Anisotropic intensity-dependent Rabi model: lowest level of a sector

A doublet (σz = ±1, σ₊ = σ₋† = |↑⟩⟨↓|) couples to an untruncated oscillator a. In units of a's quantum,
H = a†a + 0.5σz + 0.25(a√(a†a)σ₊ + √(a†a)a†σ₋) + 0.6(√(a†a)a†σ₊ + a√(a†a)σ₋).
Enclose the lowest energy E among the states that H connects to |0,↓⟩ (no quanta).

Bounds are rounded outwards (lower ones down, upper ones up). Gaps, misses and percentage errors come from the printed numbers.

a√(a†a)σ₊ annihilates |0,↓⟩, and √(a†a)a†σ₊ and √(a†a)a†σ₋ alternately generate |0,↓⟩, |1,↑⟩, |2,↓⟩, |3,↑⟩, |4,↓⟩, …. In this chain d(n) = ⟨n|H|n⟩ and β(n) = ⟨n−1|H|n⟩², counting sites from 0.
|2j,↓⟩: d(2j) = 2j − 0.5, β(2j) = 0.0625(2j)².
|2j+1,↑⟩: d(2j+1) = (2j+1) + 0.5 = 2j + 1.5, β(2j+1) = 0.36(2j+1)².
Thus d = −0.5, 1.5, 1.5, 3.5, 3.5, 5.5, 5.5, 7.5, … and β = 0, 0.36, 0.25, 3.24, 1, 9, 2.25, 17.64, ….

For any weight q > 0, a link can lower the energy by at most qψ(n)² + (β/q)ψ(n−1)², by a completed square. So H ≥ diag R, with R(n) = d(n) − q(n) − β(n+1)/q(n+1) and q(0) = 0. The weights q(2j) = 0.5(2j) and q(2j+1) = 0.8(2j+1) give
R(2j) = 2j − 0.5 − 0.5(2j) − 0.45(2j+1) = 0.1j − 0.95,
R(2j+1) = 2j + 1.5 − 0.8(2j+1) − 0.125(2j+2) = 0.15j + 0.45.
So R = −0.95, 0.45, −0.85, 0.6, −0.75, … and E ≥ R(0) = −0.95.

Now keep sites 0 to 5 exact. For the tail, q(2j) = 0.25(2j) and q(2j+1) = 0.64(2j+1) give
R(2j) = 2j − 0.5 − 0.25(2j) − 0.5625(2j+1) = 0.375j − 1.0625,
R(2j+1) = 2j + 1.5 − 0.64(2j+1) − 0.25(2j+2) = 0.22j + 0.36.
Beyond site 5, R(n) ≥ R(6) = 0.0625 ≥ x = −0.681, so there the pivots of H − x, eliminated inwards by p(n) = d(n) − x − β(n+1)/p(n+1), are at least q(n). From q(6) = 1.5, rounding down:
p(5): 6.181 − 2.25/1.5 → 4.681
p(4): 4.181 − 9/4.681 → 2.2583
p(3): 4.181 − 1/2.2583 → 3.7381
p(2): 2.181 − 3.24/3.7381 → 1.3142
p(1): 2.181 − 0.25/1.3142 → 1.9907
p(0): 0.181 − 0.36/1.9907 → 0.0001
All are positive, so E ≥ −0.681. The state ψ = (100, −30, 11, −5, 2, −1) has Σψ² = 11051 and Σdψ² = −5000 + 1350 + 181.5 + 87.5 + 14 + 5.5 = −3361.5, and the links subtract 2(3000√0.36 + 330√0.25 + 55√3.24 + 10√1 + 2√9) ≥ 4160, so ⟨H⟩ ≤ (−3361.5 − 4160)/11051 ≤ −0.6806.

The coupling lowers the level by S = d(0) − E ≈ 0.181. Each row is a separate certificate, whose pivots keep more digits than the worked ones.
last site kept | lower (pivots) | upper (chain cut there) | gap/S | time
1 | −0.711 | −0.666 | 0.25 | 3 ms
2 | −0.709 | −0.674 | 0.19 | 4 ms
4 | −0.6818 | −0.6803 | 0.0083 | 3 ms
6 | −0.680760 | −0.680680 | 4.4e-4 | 3 ms
9 | −0.68070597 | −0.68070502 | 5.2e-6 | 3 ms
11 | −0.680705342 | −0.680705274 | 3.8e-7 | 5 ms

The bound −0.95 misses by 149% of S, of which 45% is ⟨R⟩ − R(0) and 55% the dropped squares. Uncertified, ⟨a†a⟩ ≈ 0.115 and ⟨σz⟩ ≈ −0.831.

Second-order perturbation theory about site 0 gives −0.5 − 0.36/2 ≈ −0.68000, which is too high by 0.39% of S. Fourth order adds (0.36/2²)(0.36/2 − 0.25/2) ≈ 0.00495, and the sum, −0.67505, is too high by 3.1% of S. Without the odd links (rotating-wave approximation) the lowest level is the unpaired |0,↓⟩, at −0.5, which is too high by 100% of S.